Two-mode Dicke model of 4 + 10 qubits with a diamagnetic term

Qubits with Pauli matrices X, Y, Z form groups of N = 4 and 10, and Σₛ sums over group s. They couple to two untruncated modes through q = a + a†, q′ = b + b† and yₛ = ΣₛXᵢ/√Nₛ. In units of a's quantum,
H = a†a + 4b†b + 0.75Σ₁Zᵢ + 2Σ₂Zᵢ + 0.25q² + 0.6qy₁ + 0.5qy₂ − 0.3q′y₁ + 0.5q′y₂.
Enclose the ground energy E over all spin sectors, and ⟨q²⟩.

Bounds and percentage ranges are rounded outwards (lower ends down, upper ends up), and product states' energies are rounded up. Gaps and percentage errors come from the printed numbers.

With |A|² = A†A, a†a = |a − a†|²/4 + q²/4 − 1/2, so the commuting coordinates x = (q, q′, y₁, y₂) have the potential xᵀKx/4, with K = [2, 0, 1.2, 1; 0, 4, −0.6, 1; 1.2, −0.6, 0, 0; 1, 1, 0, 0]. The qubits' splittings are Δ = 1.5, 4. If each group were an oscillator (Holstein–Primakoff), the squared frequencies would be the eigenvalues of diag(1, 4, 1.5, 4)(K + diag(0, 0, 1.5, 4)), so z⁴ − 36.25z³ + 372.18z² − 983z + 391.68 = 0 and z ≈ 0.483, 3.26, 12.3, 20.2. The unrounded roots estimate E as (Σ√z − 10.5)/2 − 23 ≈ −22.9979. A product state with ⟨X⟩ = 0, 0, and each mode in its best Gaussian state, gives E ≤ −22.7928. Ritz's method on 19305 permutation-symmetric states about it gives E ≤ −22.9879, a gain of C ≈ 0.195.

From below, subtract |A|²/4 for one operator A on each mode and each qubit, as if the ground state were a Gaussian in x.
For a: A = (a − a†) + 1.249q − 0.005q′ + 0.461y₁ + 0.194y₂. Its commutator leaves (1.249 − 1)/2 = 0.1245.
For b: A = 2(b − b†) − 0.01q + 1.979q′ − 0.224y₁ + 0.253y₂. Its commutator leaves (3.958 − 4)/2 = −0.021.
For a qubit of group 1: A = −icY + 1.271(X − y₁/√4) + (0.539q − 0.131q′ + 1.162y₁ − 0.007y₂)/√4. Its own X has the weight 1.271 + (1.162 − 1.271)/4 = 1.24375, so c = 1.5/1.24375 ≈ 1.20603 makes the commutator supply 0.75Z. In the sum over the group, Σ(X − y/√N)² = N − y² and its cross terms cancel, so the group costs 4(c² + 1.271²)/4 ≤ 3.07.
For a qubit of group 2: A = −icY + 2.006(X − y₂/√10) + (0.386q + 0.252q′ − 0.012y₁ + 1.98y₂)/√10. Its own X has the weight 2.006 + (1.98 − 2.006)/10 = 2.0034, so c = 4/2.0034 ≈ 1.9966, and the cost is 10(c² + 2.006²)/4 ≤ 20.0262.
Let W's rows be the linear forms in x that end each A. What is left of K is
K + diag(0, 0, 1.271², 2.006²) − WᵀW = [0.000382, −0.000628, 0.000285, −0.000283; −0.000628, 0.002869, 0.000847, 0.000406; 0.000285, 0.000847, 0.002356, −0.000868; −0.000283, 0.000406, −0.000868, 0.001942].
That is positive semidefinite, with the nonzero pivots 3.8e-4, 0.0018, 0.0012, 0.0014, so E ≥ 0.1245 − 0.021 − 3.07 − 20.0262 = −22.9927.

With more digits, and with parts of W left out:
restriction | lower bound | gap/C | time
no x in the modes' A (adiabatic) | −25.501 | 13 | 20 ms
W diagonal | −24.328 | 6.9 | 20 ms
no q or q′ in the qubits' A | −23.230 | 1.2 | 20 ms
no y in the modes' A | −23.168 | 0.92 | 20 ms
no restriction | −22.9906 | 0.014 | 20 ms
The oscillator estimate is too low by 3.7% to 5.2% of C.

Re-optimized squares give H + 0.05q² ≥ −22.9429 and H − 0.05q² ≥ −23.0439. Subtracting E ≤ −22.9879 and dividing shows 0.9 ≤ ⟨q²⟩ ≤ 1.12 in the ground state, where a's vacuum has 1.

With one thing changed, and C taken afresh in each row:
change | product state's ⟨X⟩ | its energy | oscillator estimate | E | gap/C
mode–qubit couplings × 0.25 | 0, 0 | −22.7928932 | −22.8034667 | [−22.8034563, −22.8034514] | 4.6e-4
× 0.5 | 0, 0 | −22.792893 | −22.836457 | [−22.836246, −22.836175] | 0.0016
× 0.75 | 0, 0 | −22.79289 | −22.89665 | [−22.89526, −22.89476] | 0.0049
× 1.5 | 0.746, 0.199 | −23.047 | unstable | [−23.521, −23.427] | 0.25
× 2 | 0.953, 0.575 | −25.606 | unstable | [−26.056, −25.807] | 1.2
each N × 4 | 0, 0 | −91.79289 | −91.99787 | [−91.99585, −91.99490] | 0.0047
each N × 20 | 0, 0 | −459.79289 | −459.99787 | [−459.99747, −459.99723] | 0.0012